Tsirelson's bound for a Bell operator with 6 + 4 observables

Hermitian operators Aᵢ on one system and Bⱼ on another all square to 1. Let E₀ be the least mean of H over all such operators and all states. Does the bound for numbers ±1 still hold?
  (a) H = A₁(B₁ + B₂ + B₃) + A₂(B₁ − B₂ + B₃) + A₃(B₁ − B₂ − B₃) + A₄(B₁ − B₄) + A₅(B₂ + B₃) + A₆(B₂ + B₄)
  (b) H = A₁(B₁ + 2B₂ + B₃) + A₂(B₁ − B₂ + B₃) + A₃(2B₁ + 2B₂ + 2B₃) + A₄(B₁ + 2B₄) + A₅(2B₂ + B₃) + A₆(2B₂ − B₄)
  (c) H = A₁(B₁ + B₂ + B₃) + A₂(B₁ + B₂ − B₃) + A₃(B₁ + B₂ + B₃) + A₄(B₁ − B₄) + A₅(B₂ − B₃) + A₆(B₂ − B₄)

Bounds are rounded outwards (lower ones down, upper ones up). Percentages come from the rounded numbers as printed.

(a) Write H = Σ AᵢCᵢ. With numbers ±1, the best A's give −Σ|Cᵢ|, and B₁ = 1 loses nothing. The signs of the B's give Σ|Cᵢ| = 9 for ++++, 9 for +++−, 5 for ++−+, 5 for ++−−, 5 for +−++, 9 for +−+−, 7 for +−−+, 11 for +−−−. So classically H ≥ −11.

For operators, with braces for anticommutators,
  C₁² = 3 + {B₁, B₂} + {B₁, B₃} + {B₂, B₃}
  C₂² = 3 − {B₁, B₂} + {B₁, B₃} − {B₂, B₃}
  C₃² = 3 − {B₁, B₂} − {B₁, B₃} + {B₂, B₃}
  C₄² = 2 − {B₁, B₄}
  C₅² = 2 + {B₂, B₃}
  C₆² = 2 + {B₂, B₄}
Weights are chosen roughly in proportion to 1/√⟨Cᵢ²⟩ at a numerical minimum of ⟨H⟩. The anticommutators cancel or fit into squares: W = 4C₁² + 4C₂² + 3C₃² + 4C₄² + 4C₅² + 4C₆² = 57 − 3{B₁, B₂} + 5{B₁, B₃} − 4{B₁, B₄} + 7{B₂, B₃} + 4{B₂, B₄} = 87 − [(1/7)(−5B₁ − 7B₂ + 7B₃)² + (1/3)(−2B₁ + 3B₂ − 4B₄)² + (1/15)(4B₁ + 5B₄)² + (1/35)B₁²] ≤ 87. As ⟨AᵢCᵢ⟩² ≤ ⟨Cᵢ²⟩, Cauchy–Schwarz gives ⟨H⟩² ≤ (1/4 + 1/4 + 1/3 + 1/4 + 1/4 + 1/4)·87 = 551/4, and E₀ ≥ −√551/2 ≥ −11.7367.

In a singlet, spin components along unit vectors a and b have the mean product −a·b, so an Aᵢ along Cᵢ gives minus its length. With Pauli matrices Z and X, take B₁ = Z, B₂ = −(3/5)Z − (4/5)X, B₃ = −X, B₄ = −(4/5)Z − (3/5)X. Then
  C₁ = (2/5)Z − (9/5)X, of length √85/5
  C₂ = (8/5)Z − (1/5)X, of length √65/5
  C₃ = (8/5)Z + (9/5)X, of length √145/5
  C₄ = (9/5)Z + (3/5)X, of length 3√10/5
  C₅ = −(3/5)Z − (9/5)X, of length 3√10/5
  C₆ = −(7/5)Z − (7/5)X, of length 7√2/5
and ⟨H⟩ ≤ −11.6393, which breaks the classical bound.

Hence −11.7367 ≤ E₀ ≤ −11.6393, a gap of 15% of the trial state's violation of the classical bound (11.6393 − 11 = 0.6393).

(b) The signs of the B's give Σ|Cᵢ| = 18 for ++++, 18 for +++−, 10 for ++−+, 10 for ++−−, 12 for +−++, 8 for +−+−, 14 for +−−+, 10 for +−−−. So classically H ≥ −18.

For operators,
  C₁² = 6 + 2{B₁, B₂} + {B₁, B₃} + 2{B₂, B₃}
  C₂² = 3 − {B₁, B₂} + {B₁, B₃} − {B₂, B₃}
  C₃² = 12 + 4{B₁, B₂} + 4{B₁, B₃} + 4{B₂, B₃}
  C₄² = 5 + 2{B₁, B₄}
  C₅² = 5 + 2{B₂, B₃}
  C₆² = 5 − 2{B₂, B₄}
Then W = C₁² + 4C₂² + C₃² + 2C₄² + 2C₅² + 2C₆² = 60 + 2{B₁, B₂} + 9{B₁, B₃} + 4{B₁, B₄} + 6{B₂, B₃} − 4{B₂, B₄} = 97 − [(1/3)(−4B₁ + 4B₂ + 3B₄)² + (1/6)(5B₁ + 4B₂ − 9B₃)² + (3/2)(B₁ − B₃)²] ≤ 97. So ⟨H⟩² ≤ (1 + 1/4 + 1 + 1/2 + 1/2 + 1/2)·97 = 1455/4, and E₀ ≥ −√1455/2 ≥ −19.0723.

Take B₁ = Z, B₂ = (4/5)Z + (3/5)X, B₃ = (12/13)Z + (5/13)X, B₄ = (5/13)Z − (12/13)X. Then
  C₁ = (229/65)Z + (103/65)X, of length √2522/13
  C₂ = (73/65)Z − (14/65)X, of length √221/13
  C₃ = (354/65)Z + (128/65)X, of length 2√1417/13
  C₄ = (23/13)Z − (24/13)X, of length √1105/13
  C₅ = (164/65)Z + (103/65)X, of length √37505/65
  C₆ = (79/65)Z + (138/65)X, of length √25285/65
and ⟨H⟩ ≤ −18.7806, which breaks the classical bound.

Hence −19.0723 ≤ E₀ ≤ −18.7806, a gap of 37% of the trial state's violation of the classical bound (18.7806 − 18 = 0.7806).

(c) The signs of the B's give Σ|Cᵢ| = 7 for ++++, 11 for +++−, 7 for ++−+, 11 for ++−−, 7 for +−++, 7 for +−+−, 5 for +−−+, 5 for +−−−. So classically H ≥ −11.

For operators,
  C₁² = 3 + {B₁, B₂} + {B₁, B₃} + {B₂, B₃}
  C₂² = 3 + {B₁, B₂} − {B₁, B₃} − {B₂, B₃}
  C₃² = 3 + {B₁, B₂} + {B₁, B₃} + {B₂, B₃}
  C₄² = 2 − {B₁, B₄}
  C₅² = 2 − {B₂, B₃}
  C₆² = 2 − {B₂, B₄}
Then W = 3C₁² + 3C₂² + 3C₃² + 3C₄² + 5C₅² + 3C₆² = 49 + 9{B₁, B₂} + 3{B₁, B₃} − 3{B₁, B₄} − 2{B₂, B₃} − 3{B₂, B₄} = 81 − [(−3B₁ + 2B₂ + B₃)² + (3/2)(2B₁ − B₂ + B₄)² + (9/2)(B₂ + B₄)²] ≤ 81. So ⟨H⟩² ≤ (1/3 + 1/3 + 1/3 + 1/3 + 1/5 + 1/3)·81 = 756/5, and E₀ ≥ −12.2964.

Take B₁ = Z, B₂ = Z, B₃ = X, B₄ = −Z. Then
  C₁ = 2Z + X, of length √5
  C₂ = 2Z − X, of length √5
  C₃ = 2Z + X, of length √5
  C₄ = 2Z, of length 2
  C₅ = Z − X, of length √2
  C₆ = 2Z, of length 2
and ⟨H⟩ = −4 − √2 − 3√5 ≤ −12.1224, which breaks the classical bound.

Hence −12.2964 ≤ E₀ ≤ −12.1224, a gap of 16% of the trial state's violation of the classical bound (12.1224 − 11 = 1.1224).